Testing a local energy checked on a grid for a cubic potential on the line

(a) A particle on the line has H = −d²/dx² + V with V = |x|³/4 − x² − |x|/2 (ħ²/2m = 1). E₀ is its lowest energy among odd states. Writing ψ = xf(|x|) makes f a radial function in 3 dimensions, with ∇²f = f″ + 2f′/x and weight x². Below, x stands for |x|. Let C be the least value of Hξ/ξ at x = 1/2, 1 and 2, where ξ > 0 stands for f and has −ξ′/ξ = x/2. Prove or refute the claim E₀ ≥ C.
(b) As in (a), with V = |x|³/4 − x² − |x|.
(c) As in (a), with V = |x|³/4 − x² − 2|x|.

Bounds are rounded outwards (lower ones down, upper ones up). Gaps and percentages come from the rounded numbers as printed.

(a) The local energy is x³/4 − x² − x/2 + 3/2 − x²/4 = x³/4 − 5x²/4 − x/2 + 3/2, with the values
  x = 1/2: 1/32 − 5/16 − 1/4 + 3/2 = 31/32
  x = 1: 1/4 − 5/4 − 1/2 + 3/2 = 0
  x = 2: 2 − 5 − 1 + 3/2 = −5/2
so C = −5/2 = −2.5. But at x = 4 it is 16 − 20 − 2 + 3/2 = −9/2, which is lower, so Barta's inequality with ξ does not give C.

Take f = (1 + x/2)φ with φ = x⁶ e^(−3x), so that f′/φ = −3x/2 + 1/2 + 6/x. Averaging over the normalized φ², ⟨xⁿ⁺¹⟩/⟨xⁿ⟩ = (n + 15)/6, so ⟨1/x²⟩ = 18/91, ⟨1/x⟩ = 3/7, ⟨x⟩ = 5/2, ⟨x²⟩ = 20/3, ⟨x³⟩ = 170/9 and ⟨x⁵⟩ = 1615/9. Then
  norm = ⟨x²/4 + x + 1⟩ = 5/3 + 5/2 + 1 = 31/6
  kinetic = ⟨9x²/4 − 3x/2 − 71/4 + 6/x + 36/x²⟩ = 15 − 15/4 − 71/4 + 18/7 + 648/91 = 83/26
  potential = ⟨x⁵/16 − 7x³/8 − 3x²/2 − x/2⟩ = 1615/144 − 595/36 − 10 − 5/4 = −265/16
and E₀ ≤ (83/26 − 265/16)/(31/6) = −8343/3224 < −2.587. That is less than C, so the claim is false.

A valid lower bound. For real W(x), integrating ‖f′ + Wf‖² by parts gives H = A†A + U, with A = d/dx + W and U = V + div W − W², where div W = W′ + 2W/x (it is enough to treat f that vanish near x = 0). As A†A ≥ 0, E₀ ≥ inf U, and a number lies under U if the difference can be written with no negative term. With W = kx + b + a/x, U = x³/4 − (k² + 1)x² − (2bk + 1/2)x − 2ak − b² + 3k + (2b − 2ab)/x + (a − a²)/x², and inf U is largest near a = 0.933, b = −2.07 and k = 0.759. For W = 7x/10 − 19/10 + 4/(5x),
  div W = 21/10 − 19/(5x) + 4/(5x²) and W² = 49x²/100 − 133x/50 + 473/100 − 76/(25x) + 16/(25x²)
  U = x³/4 − 149x²/100 + 54x/25 − 263/100 − 19/(25x) + 4/(25x²)
  x²(U + 31/10) = x⁵/4 − 149x⁴/100 + 54x³/25 + 47x²/100 − 19x/25 + 4/25 = (x − 1/3)²[(x − 3)²(x/4 + 11/75) + (3/100)(x − 2)²] + 7x²/675 + 11x/180 ≥ 0
so E₀ ≥ −31/10 = −3.1.

So −3.100 ≤ E₀ ≤ −2.587, a gap of 49% of the height above the bottom of the well (1.05). Numerically (uncertified) E₀ ≈ −2.7109. On the same scale the lower bound misses it by 37%, and the upper by 12%. C = −2.5 lies above the numerical E₀ by 20% of that scale.

(b) The local energy is x³/4 − x² − x + 3/2 − x²/4 = x³/4 − 5x²/4 − x + 3/2, with the values
  x = 1/2: 1/32 − 5/16 − 1/2 + 3/2 = 23/32
  x = 1: 1/4 − 5/4 − 1 + 3/2 = −1/2
  x = 2: 2 − 5 − 2 + 3/2 = −7/2
so C = −7/2 = −3.5. But at x = 4 it is 16 − 20 − 4 + 3/2 = −13/2, which is lower, so Barta's inequality with ξ does not give C.

Take f = φ = x⁸ e^(−3x), so that f′/φ = 8/x − 3. Averaging over the normalized φ², ⟨xⁿ⁺¹⟩/⟨xⁿ⟩ = (n + 19)/6, so ⟨1/x²⟩ = 2/17, ⟨1/x⟩ = 1/3, ⟨x⟩ = 19/6, ⟨x²⟩ = 95/9 and ⟨x³⟩ = 665/18. Then
  kinetic = ⟨9 − 48/x + 64/x²⟩ = 9 − 16 + 128/17 = 9/17
  potential = ⟨x³/4 − x² − x⟩ = 665/72 − 95/9 − 19/6 = −323/72
and E₀ ≤ 9/17 − 323/72 = −4843/1224 < −3.95. That is less than C, so the claim is false.

A valid lower bound. With W = kx + b + a/x, U = x³/4 − (k² + 1)x² − (2bk + 1)x − 2ak − b² + 3k + (2b − 2ab)/x + (a − a²)/x², and inf U is largest near a = 0.958, b = −2.41 and k = 0.812. For W = 3x/4 − 9/4 + 1/x,
  div W = 9/4 − 9/(2x) + 1/x² and W² = 9x²/16 − 27x/8 + 105/16 − 9/(2x) + 1/x²
  U = x³/4 − 25x²/16 + 19x/8 − 69/16
  U + 181/40 = x³/4 − 25x²/16 + 19x/8 + 17/80 = (x − 19/6)²(x/4 + 1/48) + 31/8640 ≥ 0
so E₀ ≥ −181/40 > −4.53.

So −4.53 ≤ E₀ ≤ −3.95, a gap of 52% of the height above the bottom of the well (1.12). Numerically (uncertified) E₀ ≈ −4.138. On the same scale the lower bound misses it by 35%, and the upper by 17%. C = −3.5 lies above the numerical E₀ by 57% of that scale.

(c) The local energy is x³/4 − x² − 2x + 3/2 − x²/4 = x³/4 − 5x²/4 − 2x + 3/2, with the values
  x = 1/2: 1/32 − 5/16 − 1 + 3/2 = 7/32
  x = 1: 1/4 − 5/4 − 2 + 3/2 = −3/2
  x = 2: 2 − 5 − 4 + 3/2 = −11/2
so C = −11/2 = −5.5. But at x = 4 it is 16 − 20 − 8 + 3/2 = −21/2, which is lower, so Barta's inequality with ξ does not give C.

Take f = φ = x¹² e^(−4x), so that f′/φ = 12/x − 4. Averaging over the normalized φ², ⟨xⁿ⁺¹⟩/⟨xⁿ⟩ = (n + 27)/8, so ⟨1/x²⟩ = 32/325, ⟨1/x⟩ = 4/13, ⟨x⟩ = 27/8, ⟨x²⟩ = 189/16 and ⟨x³⟩ = 5481/128. Then
  kinetic = ⟨16 − 96/x + 144/x²⟩ = 16 − 384/13 + 4608/325 = 16/25
  potential = ⟨x³/4 − x² − 2x⟩ = 5481/512 − 189/16 − 27/4 = −4023/512
and E₀ ≤ 16/25 − 4023/512 < −7.21. That is less than C, so the claim is false.

A valid lower bound. With W = kx + b + a/x, U = x³/4 − (k² + 1)x² − (2bk + 2)x − 2ak − b² + 3k + (2b − 2ab)/x + (a − a²)/x², and inf U is largest near a = 0.978, b = −3.01 and k = 0.899. For W = 5x/6 − 17/6 + 1/x,
  div W = 5/2 − 17/(3x) + 1/x² and W² = 25x²/36 − 85x/18 + 349/36 − 17/(3x) + 1/x²
  U = x³/4 − 61x²/36 + 49x/18 − 259/36
  U + 31/4 = x³/4 − 61x²/36 + 49x/18 + 5/9 = (1/4)x(x − 7/2)² + (1/18)(x − 49/16)² + 53/1536 ≥ 0
so E₀ ≥ −31/4 = −7.75.

So −7.75 ≤ E₀ ≤ −7.21, a gap of 44% of the height above the bottom of the well (1.24). Numerically (uncertified) E₀ ≈ −7.297. On the same scale the lower bound misses it by 37%, and the upper by 7.0%. C = −5.5 lies above the numerical E₀ by 145% of that scale.